Electron capture from Li²⁺ (n = 3) into Na¹⁰⁺ (n = 9)

An electron in ℝ³ has H = −½Δ − 11/r_A − 3/r_B in atomic units, with A and B fixed R apart. In ξ = (r_A+r_B)/R and η = (r_B−r_A)/R, the level 10lσ of NaLi¹³⁺ has axial angular momentum m = 0, one node in ξ and 8 nodes in η, and 11mσ has one more in η (the names are those of the united atom). How close do their energies E come for 20 ≤ R ≤ 35?

Bounds are rounded outwards (lower ones down, upper ones up). Percentages and the tables' bounds on the gap come from the printed numbers.

A's n = 9 parabolic state with n₁ = 1, n₂ = 7 has E ≈ −121/162 − 3/R − 243/(11R²) − 136.6/R³, and B's n = 3 state with n₂ = 1 has E ≈ −1/2 − 11/R + 44/R³. To order 1/R these uncertified curves meet at 8/(20/81) = 32.4, and with all their terms at 28.3. Their combinations have 7 + 1 = 8 or 9 nodes in η.

With E = −2p²/R², 2r_Ar_B(H−E) is the sum of X = −∂(ξ²−1)∂ + p²(ξ²−1) − 14Rξ on ξ > 1 and Y = −∂(1−η²)∂ + p²(1−η²) − 8Rη on |η| < 1. Both levels use X's second eigenvalue α, with Y's ninth or tenth β. Those never coincide, so 10lσ and 11mσ can't cross. As α + β grows with p and vanishes at a level, the level is above a trial energy exactly when α + β > 0 there. On Laguerre and Legendre series, X and Y are diagonal plus a sum of squares. Dropping the squares beyond a cut gives exact floors under α and β, and zeroing the coefficients beyond it gives ceilings.
At R = 28.294 and p = 18.8627, 10lσ has α ≤ −312.503 and β ≤ 312.499, so α + β ≤ −0.004, and 11mσ has α ≥ −312.504 and β ≥ 312.510, so α + β ≥ 0.006. In Y, 355.8(1−η²) − 226.4η crests at η = −0.32 with the value 391.8, 79.3 above 10lσ's β ≈ 312.5, so the electron has to tunnel from B to A.

At 28.294, cuts at N Laguerre and L Legendre terms give:
N | L | 10lσ | 11mσ | apart by at least | time
3 | 19 | [−1.51, −0.88] | [−1.35, −0.79] | overlap | 30 ms
3 | 21 | [−1.35, −0.88] | [−1.11, −0.83] | overlap | 30 ms
3 | 24 | [−0.938, −0.887] | [−0.935, −0.878] | overlap | 30 ms
4 | 27 | [−0.8909, −0.8888] | [−0.8896, −0.8884] | overlap | 40 ms
5 | 30 | [−0.888933, −0.888911] | [−0.888880, −0.888861] | 0.000031 | 30 ms
6 | 33 | [−0.8889147, −0.8889145] | [−0.8888649, −0.8888647] | 0.0000496 | 30 ms

From 20 to 35 the two trade places. The last column has each one's probability (uncertified) of being on B's side of the crest in Y's potential.
R | 10lσ | 11mσ | gap ≤ | on B
20 | [−1.054, −1.053] | [−0.985, −0.984] | 0.070 | 0.99, 0.06
28.28 | [−0.88909, −0.88908] | [−0.88898, −0.88897] | 0.00012 | 0.95, 0.05
28.29 | [−0.888960, −0.888959] | [−0.888903, −0.888902] | 5.8×10⁻⁵ | 0.75, 0.25
28.294 | [−0.88891456, −0.88891455] | [−0.88886481, −0.88886480] | 4.98×10⁻⁵ | 0.51, 0.49
28.3 | [−0.888861, −0.888860] | [−0.888796, −0.888795] | 6.6×10⁻⁵ | 0.18, 0.82
28.31 | [−0.88879, −0.88878] | [−0.88867, −0.88866] | 0.00013 | 0.04, 0.96
35 | [−0.855, −0.854] | [−0.815, −0.814] | 0.041 | <0.01, >0.99

A table says nothing between its rows, but the product RE falls as R grows, by the virial theorem. So on a stretch [x, y] the gap is at least (y × 11mσ's floor at y − x × 10lσ's ceiling at x)/y. For instance,
on [33.5, 35], (33.5×0.86 − 35×0.815)/35 ≥ 0.00814;
on [32.3, 33.5], (32.3×0.866 − 33.5×0.829)/33.5 ≥ 0.00597;
on [31.37, 32.3], (31.37×0.87 − 32.3×0.841)/32.3 ≥ 0.00395;
on [28.29416, 28.2949], (28.29416×0.888912 − 28.2949×0.888856)/28.2949 ≥ 3.27×10⁻⁵;
on [28.29342, 28.29416], (28.29342×0.88892 − 28.29416×0.888864)/28.29416 ≥ 3.27×10⁻⁵;
on [28.29266, 28.29342], (28.29266×0.888928 − 28.29342×0.888871)/28.29342 ≥ 3.31×10⁻⁵;
on [20.2, 22], (20.2×1.047 − 22×0.951)/22 ≥ 0.0103;
on [20, 20.2], (20×1.053 − 20.2×0.981)/20.2 ≥ 0.0615.
72 stretches prove a gap of at least 3.00×10⁻⁵, 102 stretches (3.0 s) prove 4.50×10⁻⁵, and 187 stretches (5.9 s) prove 4.90×10⁻⁵. So the least gap is in [4.90×10⁻⁵, 4.98×10⁻⁵], which fixes it to 1.6%; its top end is 0.010% of Li²⁺'s n = 3 binding energy.

The slopes of the two series differ by 8/R² − 44.2/R³ − 542/R⁴ = 0.00719 at R = 28.3. With that, Landau–Zener theory (no bound) gives even odds of capture in one passage at the radial speed π(4.98×10⁻⁵)²/(2 ln 2 × 0.00719) = 7.8×10⁻⁷.